41 particles with the inverse-cube repulsion 1/r³ in a periodic 2D cell

41 identical classical particles lie in a periodic cell of area 41, which is a square. They and their images interact by v(r) = 1/r³. Enclose e₀, the least value of the energy per particle e.

Bounds, including those on the frustration, are rounded outwards (lower ones down, upper ones up). Gaps come from the printed bounds.

The edges are 6.403, 6.403, and the wave exp(2πik·x) with indices (n₁ n₂) has k² = q/41, where q = n₁² + n₂². Take Ewald's split v = s + w with s = ∫ exp(−τr²) τ^(1/2) dτ/Γ(3/2) over τ > π, and let a hat denote the Fourier transform. Then e = b + ½ Σ s(r) + ½ Σ m ŵ(k). The first sum is over a particle's partners and images, averaged over particles, and the second over k ≠ 0, with m = |Σ exp(2πik·x)|²/1681. The constant is b = [ŵ(0) − w(0)]/2 = 4.18879. Both sums are nonnegative, so e₀ ≥ 4.188.

A Bravais lattice fits if its reciprocal basis has integer indices with determinant ±41. The best found are:
basis | q | first three r (partners) | ½ Σ s | ½ Σ m ŵ | e, at most
(5 4) (4 −5) | 41, 41 | 1 (4), 1.414 (4), 2 (4) | 0.20125 | 0.12677 | 4.5169
(1 6) (7 1) | 37, 50 | 0.95 (2), 1.104 (2), 1.22 (2) | 0.2039 | 0.1273 | 4.5200
(3 −5) (7 2) | 34, 53 | 0.911 (2), 1.137 (2), 1.259 (2) | 0.247 | 0.149 | 4.585
(5 −2) (3 7) | 29, 58 | 0.841 (2), 1.189 (2), 1.44 (2) | 0.3864 | 0.2142 | 4.790
The best of 304 numerical descents is lower by 0.0449. A particle's nearest partners average 0.2 at 0.96–0.97, 5.27 at 0.99–1.14, 0.1 at 1.17, 0.24 at 1.21, 0.1 at 1.31 and 0.1 at 1.36, and its verified energy gives e₀ ≤ 4.4720.

Following Delsarte and Yudin, move a function g(x) = Σ g_k cos(2πk·x)/41 from the first sum to the second. Both stay nonnegative if g lies below s summed over images and g_k ≥ −ŵ(k), and the bound rises by [g₀ − g(0)]/2. Linear programs find g, and Taylor bounds on boxes prove the inequality. Gaps are relative to the 0.283 between b and the upper bound. Unused waves have g_k = 0, so their ½ Σ m ŵ is dropped, which is listed for the best trial on the same scale. The relaxed (dual) optimum can give an unused wave an impossible m ≤ −0.002, and the first with k² < 5.5 is named.
q up to | waves | lower bound | gap | dropped | violated | seconds
13 | 44 | 4.224 | 88% | 39% | m(4 0) = −0.18 | 0.1
26 | 88 | 4.312 | 57% | 38% | m(5 2) = −0.32 | 0.1
45 | 144 | 4.352 | 42% | 14% | m(7 3) = −0.16 | 0.2
90 | 292 | 4.4466 | 9.0% | under 0.1% | m(9 4) = −0.24 | 0.3
137 | 436 | 4.4498 | 7.8% | under 0.1% | m(9 8) = −0.031 | 0.99
205 | 656 | 4.4500 | 7.8% | under 0.1% | m(12 8) = −0.0098 | 0.6
So 4.4500 ≤ e₀ ≤ 4.4720.

Some waves of the best certificate, with m averaged over those related by symmetry (uncertified; 0 means zero within the solvers' tolerance):
indices | number | q | k | ŵ | ŵ + g_k | m, relaxed | m, trial
(1 0) | 4 | 1 | 0.156 | 7.35 | 8.00 | 0 | 2×10⁻⁵
(1 1) | 4 | 2 | 0.221 | 5.73 | 6.30 | 0 | 6×10⁻⁵
(2 0) | 4 | 4 | 0.312 | 3.90 | 4.34 | 0 | 2×10⁻⁵
(2 1) | 8 | 5 | 0.349 | 3.31 | 3.69 | 0 | 7.1×10⁻⁵
(5 1) | 8 | 26 | 0.796 | 0.270 | 0.182 | 0 | 0.00038
(5 2) | 8 | 29 | 0.841 | 0.199 | 0.105 | 0 | 0.0020
(4 4) | 4 | 32 | 0.883 | 0.148 | 0.0611 | 0 | 0.0038
(5 3) | 8 | 34 | 0.911 | 0.121 | 0.0366 | 0 | 0.0058
(6 0) | 4 | 36 | 0.937 | 0.0999 | 0.018 | 0 | 0.0060
(6 1) | 8 | 37 | 0.950 | 0.0907 | 0.016 | 0 | 0.0099
(6 2) | 8 | 40 | 0.988 | 0.0680 | 0.0033 | 0 | 0.010
(5 4) | 8 | 41 | 1.000 | 0.0618 | 0 | 0.041 | 0.052
(6 3) | 8 | 45 | 1.048 | 0.0424 | 0 | 0.29 | 0.25
(7 0) | 4 | 49 | 1.093 | 0.0292 | 0 | 0.38 | 0.29
(5 5) | 4 | 50 | 1.104 | 0.0267 | 0 | 0.023 | 0.017
(7 1) | 8 | 50 | 1.104 | 0.0267 | 0 | 0.062 | 0.061
(6 4) | 8 | 52 | 1.126 | 0.0222 | 0 | 0.16 | 0.15
(7 2) | 8 | 53 | 1.137 | 0.0203 | 0 | 0.00039 | 0.0049
(7 3) | 8 | 58 | 1.189 | 0.0129 | 0.0054 | 0 | 0.012
(6 5) | 8 | 61 | 1.220 | 0.00981 | 0.010 | 0 | 0.0032
(8 0) | 4 | 64 | 1.249 | 0.00750 | 0.010 | 0 | 0.0002
Over all waves, and from unrounded values, the trial's ½ Σ (ŵ + g_k) m is 53% of the gap, with 5% from (2 1), and its pairs' s − g is the rest.

The infinite triangular crystal has e = 4.4464. This cell provably frustrates it, by between 0.0036 and 0.026 per particle.